The order of the low levels of LiHe₂H⁶⁺ (T shape, R = 1.25 bohr)

Two electrons move in the continuum around fixed nuclei: He(1), He(2) and Li are each a distance R from H, with He(1) and He(2) opposite and Li at right angles to them, where R = 1.25. In atomic units Ĥ = h₁ + h₂ + 1/r₁₂, with h = −∇²/2 − 1/r_H − 2/r_He(1) − 2/r_He(2) − 3/r_Li. Energies omit the nuclear repulsion, 2·2/1.25 + 3/1.25 + 2·6/1.7678 + 4/2.5 ≈ 13.988. The point group is C2v, with H at (0, 0, −0.47), He(1) at (0, 1.25, −0.47), He(2) at (0, −1.25, −0.47) and Li at (0, 0, 0.78). Levels are numbered 1¹A₁, 2¹A₁, … in each sector. How much of their order can be proved?

Bounds are rounded outwards (lower ones down, upper ones up). Gaps come from the printed numbers.

The states of h below −1.51 are counted by the eigenvalues above 1 of its Birman–Schwinger kernel. Expanding that in 2024 Sturmians, with a bound on the rest, shows that eigenvalue number 29 is at most 0.971, so there are only 28: 12×a₁ + 7×b₂ + 6×b₁ + 3×a₂. Gaussian orbitals |i⟩ approximate those, and 2×b₁ + 5×a₁ + 3×b₂ + a₂ more allow for correlation. Bounds on their residuals prove h ≥ Σ eᵢ|i⟩⟨i| − 1.51(1 − P), where P projects on all 39. These are the main ones used below, with their radius about the centre of charge, their mean inverse distance from each kind of centre (which shows where they sit) and their e:

orbital | √⟨r²⟩ | ⟨1/r_H⟩ | ⟨1/r_He(1)⟩ | ⟨1/r_Li⟩ | e
1a₁ | 0.906 | 0.89 | 0.60 | 2.87 | −7.654
2a₁ | 1.20 | 1.24 | 1.04 | 0.95 | −5.658
1b₂ | 1.39 | 0.85 | 1.25 | 0.65 | −5.304
3a₁ | 1.44 | 1.22 | 0.99 | 0.72 | −4.047
1b₁ | 1.4 | 0.80 | 0.60 | 0.86 | −3.937
2b₂ | 1.6 | 0.65 | 0.69 | 0.91 | −3.456
4a₁ | 1.7 | 0.81 | 0.64 | 0.79 | −3.218
5a₁ | 1.9 | 0.55 | 0.52 | 0.87 | −3.138

Without repulsion a configuration has its bare energy, the sum of its e. A state with an electron outside P is only known to lie above −7.654 − 1.51 = −9.164, a ceiling on every bound from these orbitals. Bazley's projection restores part of the repulsion: by Cauchy–Schwarz, 1/r₁₂ is at least the operator that is (Q r₁₂ Q)⁻¹ on a set Q of configurations and 0 elsewhere, so that replacement lowers every level. Here Q holds all 1521 products, and the true Ĥ in the same space gives upper bounds (38 s). Each gap is relative to the level's distance below the one-electron ion at −7.650.

level | leading configuration (uncertified) | its bare energy | lower | upper | gap
1¹A₁ | (1a₁)² 91% | −7.654 − 7.654 = −15.308 | −13.835 | −13.718 | 1.9%
1³A₁ | 1a₁ 2a₁ 99% | −7.654 − 5.658 = −13.312 | −12.640 | −12.624 | 0.32%
2¹A₁ | 1a₁ 2a₁ 89% | −7.654 − 5.658 = −13.312 | −12.422 | −12.343 | 1.7%
1³B₂ | 1a₁ 1b₂ over 99% | −7.654 − 5.304 = −12.958 | −12.341 | −12.323 | 0.39%
1¹B₂ | 1a₁ 1b₂ 98% | −7.654 − 5.304 = −12.958 | −12.304 | −12.279 | 0.54%
2³A₁ | 1a₁ 3a₁ 98% | −7.654 − 4.047 = −11.701 | −11.048 | −11.027 | 0.62%
3¹A₁ | 1a₁ 3a₁ 94% | −7.654 − 4.047 = −11.701 | −10.992 | −10.958 | 1.0%
1³B₁ | 1a₁ 1b₁ 97% | −7.654 − 3.937 = −11.591 | −10.873 | −10.856 | 0.53%
1¹B₁ | 1a₁ 1b₁ 94% | −7.654 − 3.937 = −11.591 | −10.800 | −10.767 | 1.1%
4¹A₁ | (2a₁)² 85% | −5.658 − 5.658 = −11.316 | −10.579 | −10.549 | 1.0%
2³B₂ | 2a₁ 1b₂ 88% | −5.658 − 5.304 = −10.962 | −10.442 | −10.424 | 0.65%
3³B₂ | 1a₁ 2b₂ 86% | −7.654 − 3.456 = −11.110 | −10.377 | −10.351 | 0.96%
2¹B₂ | 1a₁ 2b₂ 91% | −7.654 − 3.456 = −11.110 | −10.304 | −10.253 | 2.0%
3³A₁ | 1a₁ 4a₁ 92% | −7.654 − 3.218 = −10.872 | −10.282 | −10.261 | 0.80%
5¹A₁ | 1a₁ 4a₁ 63% | −7.654 − 3.218 = −10.872 | −10.212 | −10.168 | 1.7%
4³A₁ | 1a₁ 5a₁ 93% | −7.654 − 3.138 = −10.792 | −10.170 | −10.153 | 0.68%

The same calculation puts every other level at −10.097 or above, so exactly 8·1 + 8·3 = 32 states lie lower, counting each level's spin and spatial degeneracy. The proved order is 1¹A₁ < 1³A₁ < 2¹A₁ < 1³B₂ < 1¹B₂ < 2³A₁ < 3¹A₁ < 1³B₁ < 1¹B₁ < 4¹A₁ < 2³B₂ < 3³B₂ < {2¹B₂, 3³A₁} < {5¹A₁, 4³A₁}, with overlapping enclosures in braces. Repulsion puts 2³B₂ below 2¹B₂, although 2a₁ 1b₂ starts 0.148 above 1a₁ 2b₂.

Separate Temple–Lehmann bounds with correlated Gaussians narrow 1¹A₁ to [−13.7269238, −13.7268385], 1³A₁ to [−12.625461, −12.625316], 2¹A₁ to [−12.35093, −12.35029] and 1³B₂ to [−12.3242567, −12.3241751].

Where one configuration makes up at least half of both a triplet and a singlet of the same symmetry, the best of these enclosures test Hund's rule. The means are those of the pure configuration in each spin:

configuration | levels | ⟨r₁₂⟩ | ⟨1/r₁₂⟩ | singlet − triplet | lower level
1a₁ 2a₁ | 1³A₁, 2¹A₁ | 1.61, 1.45 | 0.698, 0.958 | [0.274386, 0.275171] | triplet
1a₁ 1b₂ | 1³B₂, 1¹B₂ | 1.74, 1.66 | 0.639, 0.704 | [0.0201751, 0.0452567] | triplet
1a₁ 3a₁ | 2³A₁, 3¹A₁ | 1.70, 1.64 | 0.683, 0.782 | [0.035, 0.090] | triplet
1a₁ 1b₁ | 1³B₁, 1¹B₁ | 1.52, 1.41 | 0.770, 0.911 | [0.056, 0.106] | triplet
1a₁ 2b₂ | 3³B₂, 2¹B₂ | 1.56, 1.46 | 0.781, 0.943 | [0.047, 0.124] | triplet
1a₁ 4a₁ | 3³A₁, 5¹A₁ | 1.93, 1.89 | 0.642, 0.767 | [0.049, 0.114] | triplet